A one-dimensional cluster ABCD with contact forces

The real line holds one particle A of mass 2, one particle B of mass 1, one particle C of mass 2 and one particle D of mass 1. H = Σpᵢ²/2mᵢ + Σgᵢⱼδ(xᵢ − xⱼ) over six pairs (ħ = 1), where g(AB) = 0, g(AC) = 0, g(AD) = −2, g(BC) = −2, g(BD) = −2 and g(CD) = −1. Is ABCD stable, and where is the bottom E of its spectrum?

Decimal bounds, including those on the margin of stability, are rounded outwards (lower ones down, upper ones up). Percentages come from the printed bounds.

A pair of reduced mass μ has the cusp exp(−κ|x|), with κ = −μg: κ(AB) = 0 × 2/3 = 0, κ(AC) = 0 × 1 = 0, κ(AD) = 2 × 2/3 = 4/3, κ(BC) = 2 × 2/3 = 4/3, κ(BD) = 2 × 1/2 = 1 and κ(CD) = 1 × 2/3 = 2/3. So AD is bound at −½ × 4/3 × 2 = −4/3, BC is bound at −½ × 4/3 × 2 = −4/3, BD is bound at −½ × 1 × 2 = −1 and CD is bound at −½ × 2/3 × 1 = −1/3.

Hall–Post: the internal kinetic energy is the sum of the pairs' relative ones with weights (mᵢ + mⱼ)/6, and each weight divides that pair's energy. That gives E ≥ −(4/3)/(1/2) − (4/3)/(1/2) − 1/(1/3) − (1/3)/(1/2) = −9.

Barta: E is at least the least Hψ/ψ of any positive ψ. The product ψ of the six cusps cancels every δ, and decays in each gap at the rate a = Σκ of the pairs spanning it. With vᵢ = −∂ᵢ ln ψ/mᵢ, the twelve orderings up to reflection have
ordering | a | v | Hψ/ψ = −Σ½mv² | probability
ABCD | 4/3, 11/3, 3 | −2/3, −7/3, 1/3, 3 | −70/9 | 35/594
ABDC | 4/3, 11/3, 2 | −2/3, −7/3, 5/3, 1 | −50/9 | 35/396
ACBD | 4/3, 10/3, 3 | −2/3, −1, 1/3, 3 | −6 | 7/108
ACDB | 4/3, 10/3, 7/3 | −2/3, −1, 1, 7/3 | −14/3 | 1/12
ADBC | 4/3, 5/3, 2 | −2/3, −1/3, −1/3, 1 | −14/9 | 7/36
ADCB | 4/3, 5/3, 7/3 | −2/3, −1/3, −1/3, 7/3 | −10/3 | 1/6
BACD | 7/3, 11/3, 3 | −7/3, −2/3, 1/3, 3 | −70/9 | 10/297
BADC | 7/3, 11/3, 2 | −7/3, −2/3, 5/3, 1 | −50/9 | 5/99
BCAD | 7/3, 5/3, 3 | −7/3, 1/3, −2/3, 3 | −70/9 | 2/27
BDAC | 7/3, 10/3, 2 | −7/3, −1, 2/3, 1 | −14/3 | 1/18
CABD | 2, 10/3, 3 | −1, −2/3, 1/3, 3 | −6 | 7/162
CBAD | 2, 5/3, 3 | −1, 1/3, −2/3, 3 | −6 | 7/81
The least value, in ABCD, BACD and BCAD, proves E ≥ −70/9 ≥ −7.7778. The probabilities go as 1/Πa, and averaging gives E ≤ −128/27 ≤ −4.7407.

The v need not be a gradient. Squaring ∂ᵢ + mᵢvᵢ proves E ≥ −max Σ½mv² whenever the separation speeds of two neighbours, before and after their exchange, add up to at least −2g: 0 for AB, 0 for AC, 4 for AD, 4 for BC, 4 for BD and 2 for CD. The optimum rounds to this, with v reversed and negated in mirror images.
ordering | v | Σ½mv²
ABCD | −0.61, −1.98, 0.44, 2.31 | 5.19395
ABDC | −0.82, −2.11, 1.16, 1.29 | 5.23535
ACBD | −0.65, −1, 0.58, 2.7 | 5.2357
ACDB | −0.73, −0.96, 0.75, 2.63 | 5.1942
ADBC | −1.5, −0.52, 0.21, 1.67 | 5.19615
ADCB | −1.31, −0.2, 0.09, 2.63 | 5.20265
BACD | −1.89, −0.52, 0.23, 2.49 | 5.2094
BADC | −2.1, −0.81, 1.42, 1.16 | 5.2149
BCAD | −2.01, 0.27, −0.48, 2.41 | 5.2274
BDAC | −2.51, −1.01, 0.76, 0.99 | 5.2178
CABD | −0.95, −0.6, 0.29, 2.79 | 5.1966
CBAD | −1.2, 0.52, −0.37, 2.65 | 5.22335
In BCAD, for instance, BC has 2.28 + 1.72 = 4 with CBAD, CA has −0.75 + 0.75 = 0 with BACD and AD has 2.89 + 1.11 = 4 with BCDA. Hence E ≥ −5.2357.

For an upper bound, let the rate in a gap depend freely on the two groups that it separates: a = 1.9 for A–BCD, 2.4 for B–ACD, 2.4 for C–ABD, 2.7 for D–ABC, 3.7 for AB–CD, 3.4 for AC–BD and 2.3 for AD–BC.
ordering | probability | v | Σ½mv² | contacts Σga
ABCD | 0.0708 | −0.95, −1.8, 0.5, 2.7 | 6.418 | −7.4 − 2.7 = −10.1
ABDC | 0.0797 | −0.95, −1.8, 1.3, 1.2 | 4.808 | −7.4 − 2.4 = −9.8
ACBD | 0.0771 | −0.95, −0.75, 0.7, 2.7 | 5.355 | −6.8 − 5.4 = −12.2
ACDB | 0.0867 | −0.95, −0.75, 1, 2.4 | 4.845 | −3.4 − 4.8 = −8.2
ADBC | 0.1282 | −0.95, −0.4, −0.1, 1.2 | 2.428 | −3.8 − 4.6 − 4.8 = −13.2
ADCB | 0.1282 | −0.95, −0.4, −0.05, 2.4 | 3.865 | −3.8 − 2.3 − 4.8 = −10.9
BACD | 0.0561 | −2.4, −0.65, 0.5, 2.7 | 7.198 | −2.7
BADC | 0.0631 | −2.4, −0.65, 1.3, 1.2 | 5.588 | −7.4 − 2.4 = −9.8
BCAD | 0.0902 | −2.4, 0.05, −0.2, 2.7 | 6.568 | −4.8 − 5.4 = −10.2
BDAC | 0.0687 | −2.4, −1, 0.5, 1.2 | 5.070 | −4.8 − 6.8 = −11.6
CABD | 0.0610 | −1.2, −0.5, 0.7, 2.7 | 5.580 | −5.4
CBAD | 0.0902 | −1.2, 0.1, −0.2, 2.7 | 5.130 | −4.8 − 5.4 = −10.2
The unrounded entries give E ≤ −4.9961, and sums of 3, 8 and 24 such functions give −5.0310, −5.0527 and −5.0709 (1.3 s).

Against E ≤ −5.0709, relative gaps are 77% for Hall–Post, 53% for Barta and 2.8% for the unrounded v, whose bound is −5.2128 (30 ms). Uncertified, the optimum's multipliers (and the trial state) give probability 0.108 (0.122) to ADCB, 0.085 (0.114) to ADBC and 0.117 (0.098) to BCAD, the trial state's three likeliest orderings, while ⟨δ⟩ is 0.85 (0.94) for AB, 0.83 (0.97) for AC, 1.54 (1.49) for AD, 1.61 (1.59) for BC, 1.41 (1.35) for BD and 1.31 (1.28) for CD.

The same bound on the fragments gives thresholds of at least −3.4579 for A + BCD, −8/3 for AD + BC, at least −2.5650 for C + ABD, at least −1.8356 for B + ACD, at least −1.3334 for D + ABC, −1 for AC + BD and −1/3 for AB + CD. So ABCD is stable, by at least 1.6130, or about 32% of |E|.